A spin glass with unequal bonds on the square lattice, repeating every 20 sites

The infinite square lattice consists of the integer points (x, y), with metric R² = x² + y². Spins σ = ±1 have H = −Σ J σσ′, with bonds on the pairs at R² = 1. The couplings have periods (5,0) and (0,4). Counting x from 0 along each row, the rows y = 0 to 3 of a cell are abcde, fghij, klmno, pqrst. Two letters name a bond, which may cross into the next cell. Unless listed, J = 1.

Sample 1: J = −1 on ap, ij, rs; J = −2 on kl, qr; J = 2 on ab, bc, di, gh, no; J = −3 on mn; J = 3 on cr, ds, ej, et, in, kp, lm, mr.
Sample 2: J = −1 on bc, ch, cr, ds, hi; J = 2 on ab, ap, fg, gh, jo, qr; J = −3 on af, cd, fj; J = 3 on ej, fk, hm, ij, kp, ns, ot, pq, rs.
Sample 3: J = −1 on af, ch, cr, de, kl, kp, pq; J = −2 on bq, mn, pt; J = 2 on fj, gh, hi, st; J = 3 on ab, gl, jo, ko, lm, mr.
Sample 4: J = −1 on ej, fg, fj, ot, pq; J = −2 on ab, bg, hi, in, jo, lq; J = 2 on ch, kl, mr, ns; J = −3 on kp; J = 3 on ap, cd, et, gh, no.

Bound each sample's ground-state energy per cell, E₀, over all configurations of the infinite lattice.

Per cell, E = −S + 2W, where S is the sum of the strengths |J|, and W is that sum over the broken (positive) terms. A loop with a negative product of J is frustrated: it must break a bond. If such loops are weighted so that those through each term add to at most its strength, their total weight is at most W. Those tried here repeat no letter, and loops must close in the infinite lattice.

Sample 1 has S = 65. Its shortest candidates have 4 terms (abqp, aetp, bcrq, cdsr, deji, fglk, hinm, ijon, klqp, lmrq), and the best weights give W ≥ 7. Breaking ap, bq, cd, fg, hi, ij, lq in every cell would pay for these, but gives abglkf no break. Allowing up to 6, 8 terms (32, 104 candidates) gives 15/2, 8.
The certificate puts weight 1 on aetp, bcrq, cdsr, deji, lmrq, abglkf, chidsnmr, fghmlkoj. So E₀ ≥ −65 + 2·8 = −49.
Setting σ = +1 only on l, m, r breaks ap, cr, gl, hm, ij, lq, so W = 8 and E₀ = −49. The shortest loops proved 88% of W. A ground state can break terms with spare strength only at zero density, and here these are ab, bc, ds, ej, et, gh, in, kp, lm, mn, mr, no, ot, pq, st.

Sample 2 has S = 70. Its shortest candidates have 4 terms (abgf, cdih, cdsr, dets, fjok, hinm), and the best weights give W ≥ 4. Breaking bg, ds, hi, ko in every cell would pay for these, but gives abchgf no break. Allowing up to 6 terms (24 candidates) gives 6.
The certificate puts weight 1 on abgf, cdsr, fjok, hinm, abchgf, fjotpk. So E₀ ≥ −70 + 2·6 = −58.
Setting σ = +1 only on a, b, d, e, i, j, and reversing all spins with each step of (0,4), breaks bg, ch, ds, in, jo, so W = 6 and E₀ = −58. The shortest loops proved 67% of W.

Sample 3 has S = 59. Its shortest candidates have 4 terms (abgf, aejf, aetp, bchg, cdih, cdsr, deji, dets, fglk, hinm, klqp, mnsr), and the best weights give W ≥ 13/2. Breaking et, hm, kl, rs in every cell and af, bg, ch, di, ej in 1/2 of the cells would pay for these, but gives ghinml no break. Allowing up to 6 terms (30 candidates) gives 7.
The certificate puts weight 1/2 on abgf, aejf, aetp, bchg, cdih, cdsr, deji, dets, fglk, hinm, klqp, mnsr, ghinml, hijonm. So E₀ ≥ −59 + 2·7 = −45.
Setting σ = −1 only on a, b, c, e, p breaks bg, cd, ej, et, kl, mn, so W = 7 and E₀ = −45. The shortest loops proved 93% of W. Strength is spare on ab, ap, bc, bq, cr, fj, fk, gh, gl, jo, ko, kp, lm, lq, mr, no, ns, ot, pq, pt, qr, st.

Sample 4 has S = 62. Its shortest candidates have 4 terms (abgf, bchg, cdih, deji, fglk, klqp, lmrq, nots), and the best weights give W ≥ 6. Breaking bc, di, fg, lm, ot, pq in every cell would pay for these, but gives abqlkp no break. Allowing up to 6 terms (28 candidates) gives 7.
The certificate puts weight 1 on bchg, cdih, fglk, klqp, lmrq, detons, konstp. So E₀ ≥ −62 + 2·7 = −48.
Setting σ = +1 only on b, c, d, i, j, p, t, and reversing all spins with each step of (0,4), breaks ch, de, fg, lq, st, so W = 7 and E₀ = −48. The shortest loops proved 86% of W. Strength is spare on ab, ae, af, ap, bg, bq, cd, cr, ej, et, fj, gh, hi, hm, ij, in, jo, kp, mn, mr, no, rs.

All this took 0.4 s, with the cell's loops already listed.